Bounds on CH₃⁷⁺ (line, R = 1 bohr) carried over from other molecules

Two electrons move in the continuum around fixed nuclei: H(1), C, H(2) and H(3) lie on a line in that order, with spacing R, where R = 1. In atomic units Ĥ = h₁ + h₂ + 1/r₁₂, with h = −∇²/2 − 1/r_H(1) − 6/r_C − 1/r_H(2) − 1/r_H(3). Energies omit the nuclear repulsion, 1/1 + 2·6/1 + 1/2 + 6/2 + 1/3 ≈ 16.833. The point group is C∞v, of whose rotations about the z axis only multiples of 45° are used to sort the states. How well do certified results for other charges and sizes bound the energy E of its lowest singlet and triplet, with no new integral?

Bounds are rounded outwards (lower ones down, upper ones up), with L/κ and its weighted sum rounded down and the cost of missing charge up. Percentages come from the printed numbers.

Let another molecule have the certified lower bound L, and fit on some of these centres when enlarged κ times. Scaling gives κT − ΣZ/r + 1/r₁₂ ≥ L/κ with its charges Z, where T is the kinetic energy. From a library of solved molecules of comparable charge and size, a linear program picks some, with weights w that use no more repulsion than Ĥ has (Σw ≤ 1), and leave a share t = 1 − Σwκ ≥ 0 of T. If charges totalling z are missing once w is rounded down, they and tT are bounded like a hydrogenic atom, which costs z²/t for singlets and 5z²/(8t) for triplets. Then E is at least Σ wL/κ less that cost. Each row names a molecule, its charges and the centres that it is put on, and κ is the first two centres' distance here over that in the molecule (rounded up if irrational). The linear program is run with molecules of up to two, three and then four centres, and a run is left out if it closes under a tenth of the remaining gap to the direct upper bound below.

singlets of diatomics | L | κ | Z at H(1) | Z at C | Z at H(2) | Z at H(3) | L/κ | w
NeBe¹²⁺ (10, 4) on C, H(1) | −110.082 | 1/0.5 = 2 | 4 | 10 | 0 | 0 | −55.041 | 1/12
NeBe¹²⁺ (10, 4) on C, H(2) | −110.082 | 1/0.5 = 2 | 0 | 10 | 4 | 0 | −55.041 | 1/36
BHe⁵⁺ (5, 2) on C, H(2) | −25.252 | 1/1.25 = 0.8 | 0 | 5 | 2 | 0 | −31.565 | 4/9
BLi⁶⁺ (5, 3) on C, H(3) | −24.434 | 2/2.5 = 0.8 | 0 | 5 | 0 | 3 | −30.543 | 5/18
NC¹¹⁺ (7, 6) on C, H(1) | −56.939 | 1/1 = 1 | 6 | 7 | 0 | 0 | −56.939 | 1/9
FLi¹⁰⁺ (9, 3) on C, H(3) | −80.335 | 2/1.25 = 1.6 | 0 | 9 | 0 | 3 | −50.210 | 1/18
weighted sum |  | 1 | 1 | 6 | 1 | 1 | −37.7448 | 1

No charge is missing, so E ≥ −37.7448.

singlets of up to three centres | L | κ | Z at H(1) | Z at C | Z at H(2) | Z at H(3) | L/κ | w
CH₂⁶⁺ (1, 6, 1) on H(1), C, H(3) | −35.410 | 1/1 = 1 | 1 | 6 | 0 | 1 | −35.410 | 0.368
CH₂⁶⁺ (1, 6, 1) on H(1), C, H(2) | −36.409 | 1/1 = 1 | 1 | 6 | 1 | 0 | −36.409 | 0.21
BeLiHe⁷⁺ (3, 4, 2) on H(2), C, H(1) | −20.364 | 1/1.5 = 2/3 | 2 | 4 | 3 | 0 | −30.546 | 0.21
BeLiH⁶⁺ (4, 1, 3) on C, H(2), H(3) | −17.008 | 1/1.5 = 2/3 | 0 | 4 | 1 | 3 | −25.512 | 0.157
BLi⁶⁺ (5, 3) on C, H(3) | −24.434 | 2/2.5 = 0.8 | 0 | 5 | 0 | 3 | −30.543 | 0.052
weighted sum |  | 3241/3750 | 0.998 | 5.196 | 0.997 | 0.995 | −32.6851 | 0.997

With z = 0.002 + 0.804 + 0.003 + 0.005 and t = 509/3750, E ≥ −32.6851 − 4.8817 = −37.5668. From above, the library's best singlet trial function for this shape, that of BH₃⁶⁺ (1, 5, 1, 1) on H(1), C, H(2), H(3), with κ = 0.8, has T ≤ 22.023, 1/r₁₂ ≤ 2.814 and Σ1/r ≥ 1.599 at H(1), 9.372 at C, 1.604 at H(2) and 0.800 at H(3), so E ≤ 22.023/0.8² + (2.814 − 1.599 − 6·9.372 − 1.604 − 0.800)/0.8 ≤ −37.365.

triplets of diatomics | L | κ | Z at H(1) | Z at C | Z at H(2) | Z at H(3) | L/κ | w
NeB¹³⁺ (10, 5) on C, H(3) | −76.907 | 2/1 = 2 | 0 | 10 | 0 | 5 | −38.454 | 0.156
BHe⁵⁺ (5, 2) on C, H(1) | −19.284 | 1/1.25 = 0.8 | 2 | 5 | 0 | 0 | −24.105 | 0.081
BHe⁵⁺ (5, 2) on C, H(2) | −19.284 | 1/1.25 = 0.8 | 0 | 5 | 2 | 0 | −24.105 | 0.5
BLi⁶⁺ (5, 3) on C, H(3) | −19.815 | 2/2.5 = 0.8 | 0 | 5 | 0 | 3 | −24.769 | 0.071
CBe⁸⁺ (6, 4) on C, H(1) | −33.279 | 1/1.25 = 0.8 | 4 | 6 | 0 | 0 | −41.599 | 0.163
N₂¹²⁺ (7, 7) on H(1), C | −65.329 | 1/0.8 = 1.25 | 7 | 7 | 0 | 0 | −52.264 | 0.026
weighted sum |  | 0.9965 | 0.996 | 5.98 | 1 | 0.993 | −29.9020 | 0.997

With z = 0.004 + 0.02 + 0.007 and t = 0.0035, E ≥ −29.9020 − 0.1717 = −30.0737.

triplets of up to three centres | L | κ | Z at H(1) | Z at C | Z at H(2) | Z at H(3) | L/κ | w
CH₂⁶⁺ (1, 6, 1) on H(1), C, H(2) | −25.564 | 1/1 = 1 | 1 | 6 | 1 | 0 | −25.564 | 1/7
BeHe₂⁶⁺ (2, 4, 2) on H(1), C, H(2) | −15.470 | 1/1.5 = 2/3 | 2 | 4 | 2 | 0 | −23.205 | 3/7
NeHe¹⁰⁺ (10, 2) on C, H(3) | −64.282 | 2/1.25 = 1.6 | 0 | 10 | 0 | 2 | −40.177 | 1/7
BHe⁵⁺ (5, 2) on C, H(3) | −17.010 | 2/2.5 = 0.8 | 0 | 5 | 0 | 2 | −21.263 | 1/7
FLi¹⁰⁺ (9, 3) on C, H(3) | −55.059 | 2/1.25 = 1.6 | 0 | 9 | 0 | 3 | −34.412 | 1/7
weighted sum |  | 1 | 1 | 6 | 1 | 1 | −27.2902 | 1

No charge is missing, so E ≥ −27.2902.

triplets of up to four centres | L | κ | Z at H(1) | Z at C | Z at H(2) | Z at H(3) | L/κ | w
BeH₃⁵⁺ (1, 4, 1, 1) on H(1), C, H(2), H(3) | −13.588 | 1/1.25 = 0.8 | 1 | 4 | 1 | 1 | −16.985 | 0.045
BH₃⁶⁺ (1, 5, 1, 1) on H(1), C, H(2), H(3) | −19.029 | 1/1.25 = 0.8 | 1 | 5 | 1 | 1 | −23.787 | 0.954
weighted sum |  | 0.7992 | 0.999 | 4.95 | 0.999 | 0.999 | −23.4572 | 0.999

With z = 0.001 + 1.05 + 0.001 + 0.001 and t = 0.2008, E ≥ −23.4572 − 3.4513 = −26.9085. From above, the library's best triplet trial function for this shape, that of BH₃⁶⁺ (1, 5, 1, 1) on H(1), C, H(2), H(3), with κ = 0.8, has T ≤ 14.834, 1/r₁₂ ≤ 0.946 and Σ1/r ≥ 1.368 at H(1), 6.028 at C, 2.269 at H(2) and 1.025 at H(3), so E ≤ 14.834/0.8² + (0.946 − 1.368 − 6·6.028 − 2.269 − 1.025)/0.8 ≤ −26.676.

Solving this system directly shows the losses. In brackets is each bound's distance from the direct upper bound, relative to the ionization energy (the ion's ground energy, from a separate trial function, less this level's upper bound: −20.501 + 37.408 = 16.907 for ¹Σ⁺, −20.501 + 26.729 = 6.228 for ³Σ⁺):

spin | direct enclosure | direct, without electron repulsion | carried lower bounds | carried upper bound
singlet | [−37.4086258, −37.4086042] | −41.010 (21%) | −37.7448 (2.0%), −37.5668 (0.94%) | −37.365 (0.26%)
triplet | [−26.73248, −26.72968] | −27.989 (20%) | −30.0737 (54%), −27.2902 (9.0%), −26.9085 (2.9%) | −26.676 (0.86%)

The carried bounds alone put the triplet at least 10.4565 above the singlet.